Ground-state bootstrap of three planar rotors with chiral coupling

The angles φⱼ have period 2π, and nⱼ = −i ∂/∂φⱼ has no cut-off. H = n₁² + n₂² + n₃² + V, with
  V = 6 sin(φ₁ − φ₂) + 6 sin(φ₂ − φ₃) − cos 2φ₃.
Bound the ground energy E₀ on both sides.

Bounds are rounded outwards (lower ones down, upper ones up). Gaps and growth factors come from the printed numbers.

The ground state is invariant under (φ₁, φ₂, φ₃) → (−φ₁, −φ₂ + π, −φ₃) and (φ₁, φ₂, φ₃) → (φ₁ + π, φ₂ + π, φ₃ + π). For an angle θ, write i[H, θ] = 2κm with [θ, m] = i, and V′ = i[m, V]. The stationarity of m sin tθ is the recursion 2κt⟨m cos tθ m⟩ = ⟨V′ sin tθ⟩ − ½κt³⟨cos tθ⟩. For instance, at t = 1:
  θ = φ₁ − φ₂: κ = 2, m = 0.5n₁ − 0.5n₂, V′ = 6 cos(φ₁ − φ₂) − 3 cos(φ₂ − φ₃)
    ⟨m cos θ m⟩ = −0.375⟨sin(φ₁ − φ₃)⟩ − 0.25⟨cos(φ₁ − φ₂)⟩ + 0.75⟨sin(2φ₁ − 2φ₂)⟩ − 0.375⟨sin(φ₁ − 2φ₂ + φ₃)⟩
  θ = φ₂ − φ₃: κ = 2, m = 0.5n₂ − 0.5n₃, V′ = −3 cos(φ₁ − φ₂) + 6 cos(φ₂ − φ₃) − sin 2φ₃
    ⟨m cos θ m⟩ = −0.375⟨sin(φ₁ − φ₃)⟩ + 0.125⟨cos(φ₂ + φ₃)⟩ − 0.25⟨cos(φ₂ − φ₃)⟩ + 0.375⟨sin(φ₁ − 2φ₂ + φ₃)⟩ + 0.75⟨sin(2φ₂ − 2φ₃)⟩ − 0.125⟨cos(φ₂ − 3φ₃)⟩
  θ = 2φ₃: κ = 4, m = 0.5n₃, V′ = −3 cos(φ₂ − φ₃) + sin 2φ₃
    ⟨m cos θ m⟩ = (1 − 3⟨sin(φ₂ + φ₃)⟩ − 4⟨cos 2φ₃⟩ + 3⟨sin(φ₂ − 3φ₃)⟩ − ⟨cos 4φ₃⟩)/16

For a real periodic F, H is the local energy ε = (H exp F)/exp F plus a positive form in the operators ∂ⱼ − ∂ⱼF. Take
  F = −sin(φ₁ − φ₂) − 0.8 sin(φ₂ − φ₃) + 0.2 cos 2φ₃
  ∂₁F = −cos(φ₁ − φ₂)
  ∂₂F = cos(φ₁ − φ₂) − 0.8 cos(φ₂ − φ₃)
  ∂₃F = 0.8 cos(φ₂ − φ₃) − 0.4 sin 2φ₃
  ε = −1.72 + 0.8 cos(φ₁ − φ₃) + 4 sin(φ₁ − φ₂) + 0.32 sin(φ₂ + φ₃) + 4.4 sin(φ₂ − φ₃) − 0.2 cos 2φ₃ − cos(2φ₁ − 2φ₂) + 0.8 cos(φ₁ − 2φ₂ + φ₃) − 0.64 cos(2φ₂ − 2φ₃) − 0.32 sin(φ₂ − 3φ₃) + 0.08 cos 4φ₃
A sum of squares proves ε ≥ −9.1, so E₀ ≥ −9.1. With more harmonics,
  F = −0.2 cos(φ₁ − φ₃) − 1.26 sin(φ₁ − φ₂) − 0.93 sin(φ₂ − φ₃) + 0.15 cos 2φ₃ + 0.05 cos(2φ₁ − 2φ₂) − 0.04 cos(φ₁ − 2φ₂ + φ₃)
  ε = −2.5523 + 0.06 cos(φ₁ + φ₃) + 0.7838 cos(φ₁ − φ₃) + 3.3024 sin(φ₁ − φ₂) + 0.279 sin(φ₂ + φ₃) + 4.2408 sin(φ₂ − φ₃) − 0.4 cos 2φ₃ + 0.04 cos(2φ₁ − 2φ₃) + 0.345 sin(2φ₁ − φ₂ − φ₃) − 1.1876 cos(2φ₁ − 2φ₂) + 0.186 sin(φ₁ + φ₂ − 2φ₃) − 0.06 cos(φ₁ − 3φ₃) + 0.9518 cos(φ₁ − 2φ₂ + φ₃) + 0.012 cos(φ₁ − 2φ₂ − φ₃) − 0.8649 cos(2φ₂ − 2φ₃) − 0.279 sin(φ₂ − 3φ₃) + 0.045 cos 4φ₃ − 0.02 cos(3φ₁ − 2φ₂ − φ₃) − 0.252 sin(3φ₁ − 3φ₂) + 0.2442 sin(2φ₁ − 3φ₂ + φ₃) − 0.012 cos(φ₁ − 2φ₂ + 3φ₃) − 0.1116 sin(φ₁ − 3φ₂ + 2φ₃) + 0.01 cos(4φ₁ − 4φ₂) − 0.012 cos(3φ₁ − 4φ₂ + φ₃) + 0.0048 cos(2φ₁ − 4φ₂ + 2φ₃)
Now ε ≥ −8.47, so E₀ ≥ −8.47.

At level L, an operator O combines products of up to L of V's exponentials, and of up to L − 1 with one nⱼ. Every state has ⟨O†O⟩ ≥ 0, and the ground state is stationary and has ⟨O†[H, O]⟩ ≥ 0 too. The least and greatest ⟨H⟩ that they allow bound E₀, by exactly checked semidefinite duals. The gap is from the lower bound to the best trial energy, relative to the zero-point energy, E₀ − min V ≈ 5.28.

L | operators | lower, from ⟨O†O⟩ alone | lower | upper | gap | seconds
1 | 10 | −8.30 | −8.16 | none | 0.084 | 0.07
2 | 46 | −7.764 | −7.737 | −4.84 | 0.0040 | 2

Trial states give E₀ ≤ −7.02 (a product state) and E₀ ≤ −7.716 (all |nⱼ| ≤ 9). With constraints left out at level 2:

restriction | lower | distance from the best trial energy grows by
no exponential multiplies an nⱼ | −7.82 | ×5.0
no product of two exponentials | −7.784 | ×3.2
no new operator uses φ₁ − φ₂ | −7.89 | ×8.3
no new operator uses φ₂ − φ₃ | −7.88 | ×7.8
no new operator uses 2φ₃ | −7.82 | ×5.0

The constraints bound other means too. The last two columns are uncertified.

mean of | certified at level 2, with ⟨H⟩ ≤ the trial energy | an optimum of ⟨O†O⟩ ≥ 0 at level 1 | product state
sin(φ₁ − φ₂) | [−0.8049, −0.7953] | −0.80 | −0.75
sin(φ₂ − φ₃) | [−0.811, −0.799] | −0.81 | −0.78
cos 2φ₃ | [0.31, 0.45] | 0.50 | 0.59
n₁² | [0.610, 0.664] | 0.53 | 0.75
n₁n₂ | [−0.435, −0.396] | −0.33 | 0 within 10⁻⁴
n₃² | [0.717, 0.811] | 0.59 | 0.93

The harmonic approximation min V + ½Σω, with min V ≈ −13 and ω ≈ 1.36, 4.05, 6.14, gives −7.225, which is provably too high.